A Schur complement for a lattice exciton on two triangles that share a side

The bonds ⟨ij⟩ are 1–2, 1–3, 2–3, 2–4, 3–4. An electron hops with amplitude −t and a hole with −t′. They have energy U on the same site and V on bonded sites. Enclose the lowest eigenvalue E₀ for
  (a) t = 1; t′ = 4; U = −3; V = −2
  (b) t = 1; t′ = 2; U = −2; V = −2
  (c) t = 1; t′ = 4; U = −8; V = 0

Bounds, including intermediate ones, are rounded outwards (lower ones down, upper ones up). Percentages come from the rounded numbers as printed.

(a) Let ψ depend on the particles' sites, in the order named. No off-diagonal element is positive, so by Perron–Frobenius some ground state is nonnegative and has every symmetry. Up to the site permutations (1 4) and (2 3), the amplitudes (with their weights) are ψ₁ on [1,1] (2), ψ₂ on [1,2] (4), ψ₃ on [1,4] (2), ψ₄ on [2,1] (4), ψ₅ on [2,2] (2), ψ₆ on [2,3] (2). The weight w counts the configurations that share an amplitude. H is symmetric for the squared norm Σ wψ², and ⟨H⟩ = Σ wψ(Hψ)/Σ wψ². On the amplitudes, H acts as
  (Hψ)₁ = −3ψ₁ − 8ψ₂ − 2ψ₄
  (Hψ)₂ = −4ψ₁ − 6ψ₂ − 4ψ₃ − ψ₅ − ψ₆
  (Hψ)₃ = −8ψ₂ − 2ψ₄
  (Hψ)₄ = −ψ₁ − ψ₃ − 3ψ₄ − 4ψ₅ − 4ψ₆
  (Hψ)₅ = −2ψ₂ − 8ψ₄ − 3ψ₅ − 5ψ₆
  (Hψ)₆ = −2ψ₂ − 8ψ₄ − 5ψ₅ − 2ψ₆

Single out ψ₂, which has the lowest diagonal entry. Call its index a, and write Hₐₖ for the coefficient of ψₖ in (Hψ)ₐ. The block Q of the other amplitudes has no positive off-diagonal element. So for any positive vector u, it exceeds the diagonal matrix of the ratios dₖ = (Qu)ₖ/uₖ by a sum of squares. Eliminating those amplitudes then proves H ≥ E, if E is below every dₖ and Σₖ HₐₖHₖₐ/(dₖ − E) ≤ Hₐₐ − E. With u = (6, 5, 8, 11, 10) the ratios are −17/3, −16/5, −119/8, −147/11, −139/10, and E = −15.05 passes:
  32/(−17/3 + 15.05) + 32/(−16/5 + 15.05) + 2/(−147/11 + 15.05) + 2/(−139/10 + 15.05) ≤ 9.0359 ≤ −6 + 15.05 = 9.05.

For an upper bound, ψ = (5, 6, 4, 6, 8, 8) has Hψ = (−75, −88, −60, −91, −124, −116) and ⟨H⟩ = (−750 − 2112 − 480 − 2184 − 1984 − 1856)/(50 + 144 + 32 + 144 + 128 + 128) = −4683/313 ≤ −14.9616. Second-order perturbation theory, Hₐₐ − Σₖ HₐₖHₖₐ/(Hₖₖ − Hₐₐ), gives −6 − 32/3 − 16/3 − 2/3 − 1/2 ≈ −23.167, provably too low.

Hence −15.05 ≤ E₀ ≤ −14.9616, a gap of 0.74% of the trial energy's depth below the best unsymmetrized configuration (at −3). Numerically (uncertified) E₀ ≈ −14.9725, so the lower bound has 88% of the slack.

(b) Now
  (Hψ)₁ = −2ψ₁ − 4ψ₂ − 2ψ₄
  (Hψ)₂ = −2ψ₁ − 4ψ₂ − 2ψ₃ − ψ₅ − ψ₆
  (Hψ)₃ = −4ψ₂ − 2ψ₄
  (Hψ)₄ = −ψ₁ − ψ₃ − 3ψ₄ − 2ψ₅ − 2ψ₆
  (Hψ)₅ = −2ψ₂ − 4ψ₄ − 2ψ₅ − 3ψ₆
  (Hψ)₆ = −2ψ₂ − 4ψ₄ − 3ψ₅ − 2ψ₆

Single out ψ₂. With u = (1, …, 1) the ratios are −4, −2, −9, −9, −9, and E = −10.07 passes:
  8/(−4 + 10.07) + 8/(−2 + 10.07) + 2/(−9 + 10.07) + 2/(−9 + 10.07) ≤ 6.0477 ≤ −4 + 10.07 = 6.07.

With u = (24, 19, 31, 40, 40) the ratios are −55/12, −62/19, −296/31, −81/10, −81/10, and E = −9.58 passes:
  8/(−55/12 + 9.58) + 8/(−62/19 + 9.58) + 2/(−81/10 + 9.58) + 2/(−81/10 + 9.58) ≤ 5.5703 ≤ −4 + 9.58 = 5.58.

For an upper bound, ψ = (5, 6, 4, 6, 8, 8) has Hψ = (−46, −58, −36, −59, −76, −76) and ⟨H⟩ = (−460 − 1392 − 288 − 1416 − 1216 − 1216)/(50 + 144 + 32 + 144 + 128 + 128) = −2994/313 ≤ −9.5654. Second-order perturbation theory gives −4 − 4 − 2 − 1 − 1 = −12, provably too low.

Hence −9.58 ≤ E₀ ≤ −9.5654, a gap of 0.19% of the trial energy's depth below the best unsymmetrized configuration (at −2). Numerically E₀ ≈ −9.5700, so the lower bound has 68% of the slack.

(c) Now
  (Hψ)₁ = −8ψ₁ − 8ψ₂ − 2ψ₄
  (Hψ)₂ = −4ψ₁ − 4ψ₂ − 4ψ₃ − ψ₅ − ψ₆
  (Hψ)₃ = −8ψ₂ − 2ψ₄
  (Hψ)₄ = −ψ₁ − ψ₃ − ψ₄ − 4ψ₅ − 4ψ₆
  (Hψ)₅ = −2ψ₂ − 8ψ₄ − 8ψ₅ − 5ψ₆
  (Hψ)₆ = −2ψ₂ − 8ψ₄ − 5ψ₅

Single out ψ₁. With u = (16, 11, 19, 39, 24) the ratios are −171/16, −166/11, −282/19, −616/39, −379/24, and E = −15.94 passes:
  32/(−171/16 + 15.94) + 2/(−282/19 + 15.94) ≤ 7.9141 ≤ −8 + 15.94 = 7.94.

For an upper bound, ψ = (8, 6, 4, 7, 14, 9) has Hψ = (−126, −95, −62, −111, −225, −138) and ⟨H⟩ = (−2016 − 2280 − 496 − 3108 − 6300 − 2484)/(128 + 144 + 32 + 196 + 392 + 162) = −8342/527 ≤ −15.8292. Ignoring the degeneracy H₁₁ = H₅₅, second-order perturbation theory gives −8 − 8 − 2/7 ≈ −16.286, provably too low.

Hence −15.94 ≤ E₀ ≤ −15.8292, a gap of 1.4% of the trial energy's depth below the best unsymmetrized configuration (at −8). Numerically E₀ ≈ −15.8333, so the lower bound has 96% of the slack.